Ca¹⁸⁺, lowest ¹Pᵉ state: from a local energy fitted at a few configurations to a proof

Electrons 1 and 2 move around a fixed nucleus of charge 20. Their distances from it are a and b, and from each other u, and ∇ acts on the coordinates of both. E is the lowest level with orbital angular momentum 1 and even parity whose spatial wave function is symmetric in 1 and 2. In units of 1/20 bohr and 400 hartree
  H = −∇²/2 + V, with V = −1/a − 1/b + 1/(20u).
A large variational calculation gives E ≈ −0.176548 (computed), and the continuum for this symmetry starts at −0.125 (the symmetry rules out s orbitals). The task is to prove a lower bound without a basis set.

Use Hylleraas's coordinates s = a + b, t = a − b and u. Let p = ab, and let c = (a² + b² − u²)/(2ab) be the cosine of the angle at the nucleus. So V = 1/(20u) − s/p, and the configurations are |t| ≤ u ≤ s. The Cartesian coordinates x₁, y₁, x₂, y₂ are measured from the nucleus. The lowest state with angular momentum 0 about the z axis is unique and has no nodes beyond those that its symmetry forces, so it is χ times a function of s, t and u that is even in t, where χ = (x₁y₂ − y₁x₂)st. As ∇²χ = 0, ∇²(χf) = χΔf, where Δf = ∇²f + 2∇χ·∇f/χ. Then
  |∇s|² = 2, |∇t|² = 2, |∇u|² = 2, ∇s·∇t = 0, ∇s·∇u = s(1 − c)/u, ∇t·∇u = t(1 + c)/u, Δs = 4/s + 4s/p, Δt = 4/t − 4t/p, Δu = 12/u.

The local energy of φ = χ exp(−S) is
  W = Hφ/φ = V + ΔS/2 − |∇S|²/2.
For any state ψ of this form, integration by parts gives ⟨ψ|H − W|ψ⟩ = ∫|∇ψ − ψ∇φ/φ|²/2 ≥ 0, so E ≥ inf W (Barta's inequality). Here S must be finite inside the region. It may have cusps, but no kink across a surface, which would add a delta function to W. It is easy to choose the coefficients that maximize the lowest W on a sample of configurations, but that proves nothing, since the optimum tends to push W down wherever it is not sampled. So minimize W numerically to find a counterexample, a simple configuration where W is lower, add it to the sample, and optimize again. The coefficients are rounded one at a time, optimizing the rest again. Rounding can lower W a little. The final bound is a round number just below inf W, and its gap to E comes from the printed numbers. Where W can diverge, the constraint is that its leading coefficient is not negative. Limits are for ε → 0⁺.

Take S = αs + βu + γ(ln(30 + a) + ln(30 + b)) + δ ln(100 + s²), for which
  ∂S/∂s = α + 2δs/(100 + s²) + γ/(2(30 + a)) + γ/(2(30 + b)),
  ∂S/∂t = γ/(2(30 + a)) − γ/(2(30 + b)),
  ∂S/∂u = β,
  ΔS = 4α/s + 12β/u + 4αs/p + 12δ/(100 + s²) + 8δs²/(p(100 + s²)) − 8δs²/(100 + s²)² + 4γ/(a(30 + a)) + 2γ/(s(30 + a)) + 2γ/(t(30 + a)) − γ/(30 + a)² + 4γ/(b(30 + b)) + 2γ/(s(30 + b)) − 2γ/(t(30 + b)) − γ/(30 + b)².
The last two terms of S were picked by scanning about 55 simple ones, with constants sized from the variational wave function. That scan already optimized S over all configurations, and proved E ≥ −0.1792 with
  S = 0.156s − 0.0014u + 15(ln(30 + a) + ln(30 + b)) − 1.5 ln(100 + s²).
Here the coefficients are found again from a sample, and the known optimum's gap to E sets how finely to round, and when to stop.

Begin with a sample of typical configurations, drawn at random from the variational wave function and moved to the nearest points of a coarse grid:
  s = 16, t = 10, u = 11 (43° apart as seen from the nucleus): W ≈ −0.4057 + 0.9455α + 0.5455β + 0.02569γ + 0.08253δ − (α + 0.1958β + 0.02678γ + 0.08989δ)² − (0.9806β − 0.002827γ)² − (0.002104γ)²
  s = 12.5, t = 10, u = 10 (in line on the same side of the nucleus): W ≈ −0.88389 + 1.9378α + 0.6β + 0.058428γ + 0.18734δ − (α + 0.028121γ + 0.097561δ)² − (β − 0.0038788γ)²
  s = 18.5, t = 15, u = 16 (62° apart as seen from the nucleus): W ≈ −0.628005 + 1.37037α + 0.375β + 0.0400098γ + 0.112172δ − (α + 0.305704β + 0.0264432γ + 0.0836631δ)² − (0.952127β − 0.00365981γ)² − (0.00348382γ)²
  s = 15, t = 10, u = 12.5 (84° apart as seen from the nucleus): W ≈ −0.476 + 1.09333α + 0.48β + 0.0305258γ + 0.0985562δ − (α + 0.54β + 0.0271493γ + 0.0923077δ)² − (0.841665β − 0.00189239γ)² − (0.00308587γ)²
  s = 12.5, t = 5, u = 10 (98° apart as seen from the nucleus): W ≈ −0.37595 + 0.9219α + 0.6β + 0.024599γ + 0.088229δ − (α + 0.71429β + 0.027718γ + 0.097561δ)² − (0.69985β − 0.0005853γ)² − (0.0018198γ)²

Round 1. The best coefficients for the sample are about δ = −52, γ = 21.5, β = 0.053 and α = 4.8345, and the lowest W in it is then −0.1045. That is above the computed E, so W must be lower somewhere else.
A counterexample is s = 10 + ε, t = 10, u = 10 (electron 2 at the nucleus, in line on the same side of the nucleus), where
  εW → 4α + 2γ/15 + 2δ/5 − 2.
With these coefficients that is −0.60, so W → −∞. Add it to the sample.

Round 2. The best coefficients for the sample are about δ = −60, γ = 46.9, β = 0.079 and α = 4.9368, and the lowest W in it is then −0.1186. That is above the computed E, so W must be lower somewhere else.
A counterexample is s = 1/ε, t = 0, u = 1/ε (both far away, in line on opposite sides of the nucleus), where
  W tends to about −(α + β)².
With these coefficients that is −25.2. Add it to the sample.

Round 3. The best coefficients for the sample are about δ = −2.5, γ = 10.73, β = 0.0078 and α = 0.4048, and the lowest W in it is then −0.1703. That is above the computed E, so W must be lower somewhere else.
A counterexample is s = 1/ε + 10, t = 1/ε, u = 1/ε + 10 (electron 1 far away, in line on opposite sides of the nucleus), where
  W tends to about −0.2 + 0.4α + 0.01102γ − (α + β + 0.014286γ)² − (0.014286γ)².
With these coefficients that is −0.2636. Add it to the sample.

Round 4. The best coefficients for the sample are about δ = −0.77, γ = 10.9, β = 0.0095 and α = 0.2437, and the lowest W in it is then −0.1739. That is above the computed E, so W must be lower somewhere else.
A counterexample is s = 20, t = 10, u = 20 (in line on opposite sides of the nucleus), where
  W ≈ −0.26417 + 0.63333α + 0.3β + 0.015641γ + 0.048267δ − (α + β + 0.025397γ + 0.08δ)² − (0.0031746γ)².
With these coefficients that is −0.1943. Add it to the sample.

Round 5. The best coefficients for the sample are about δ = −2.35, γ = 16.33, β = −0.0033 and α = 0.1965, and the lowest W in it is then −0.1777.
A counterexample is s = 92, t = 78, u = 78 (in line on the same side of the nucleus), where
  W ≈ −0.154 + 0.331α + 0.07692β + 0.007677γ + 0.006883δ − (α + 0.01786γ + 0.02149δ)² − (β − 0.009166γ)².
With these coefficients that is −0.1950. Add it to the sample.

Round 6. The best coefficients for the sample are about δ = −1.9, γ = 16.1, β = −0.0016 and α = 0.16, and the lowest W in it is then −0.1783.
A counterexample is s = 43, t = 31, u = 31 (in line on the same side of the nucleus), where
  W ≈ −0.19208 + 0.4339α + 0.19355β + 0.010147γ + 0.018225δ − (α + 0.021352γ + 0.044125δ)² − (β − 0.0064262γ)².
With these coefficients that is −0.1816. Add it to the sample.

Round 7. The best coefficients for the sample are about δ = −1.76, γ = 16.3, β = −0.0013 and α = 0.1416, and the lowest W in it is then −0.1785.
A counterexample is s = 12, t = 7, u = 12 (in line on opposite sides of the nucleus), where
  W ≈ −0.5011 + 1.1772α + 0.5β + 0.033046γ + 0.11431δ − (α + β + 0.028043γ + 0.098361δ)² − (0.0027264γ)².
With these coefficients that is −0.1796. Add it to the sample.

Round 8. The best coefficients for the sample are about δ = −1.6, γ = 15.3, β = −0.0014 and α = 0.1568, and the lowest W in it is then −0.1786.
A counterexample is s = 30, t = 20, u = 20 (in line on the same side of the nucleus), where
  W ≈ −0.2375 + 0.5467α + 0.3β + 0.01335γ + 0.0312δ − (α + 0.02338γ + 0.06δ)² − (β − 0.005195γ)².
With these coefficients that is −0.1795. Add it to the sample.

Round 9. The best coefficients for the sample are about δ = −1.52, γ = 15.4, β = −0.0011 and α = 0.1465, and the lowest W in it is then −0.1788.
No configuration is much lower now. With S = 0.1465s − 0.0011u + 15.4(ln(30 + a) + ln(30 + b)) − 1.52 ln(100 + s²), the inequality W ≥ −0.1795, with its denominators cleared, was verified rigorously for all configurations by Bernstein subdivision. That proves E ≥ −0.1795, which leaves a gap of 0.0030 to the computed E. This bound is worse than the −0.1792 that the scan had already proved. Without rounding, the lowest W in the sample could reach −0.1787 (computed). So no coefficients can give more than about that, and the rest of the gap needs more terms.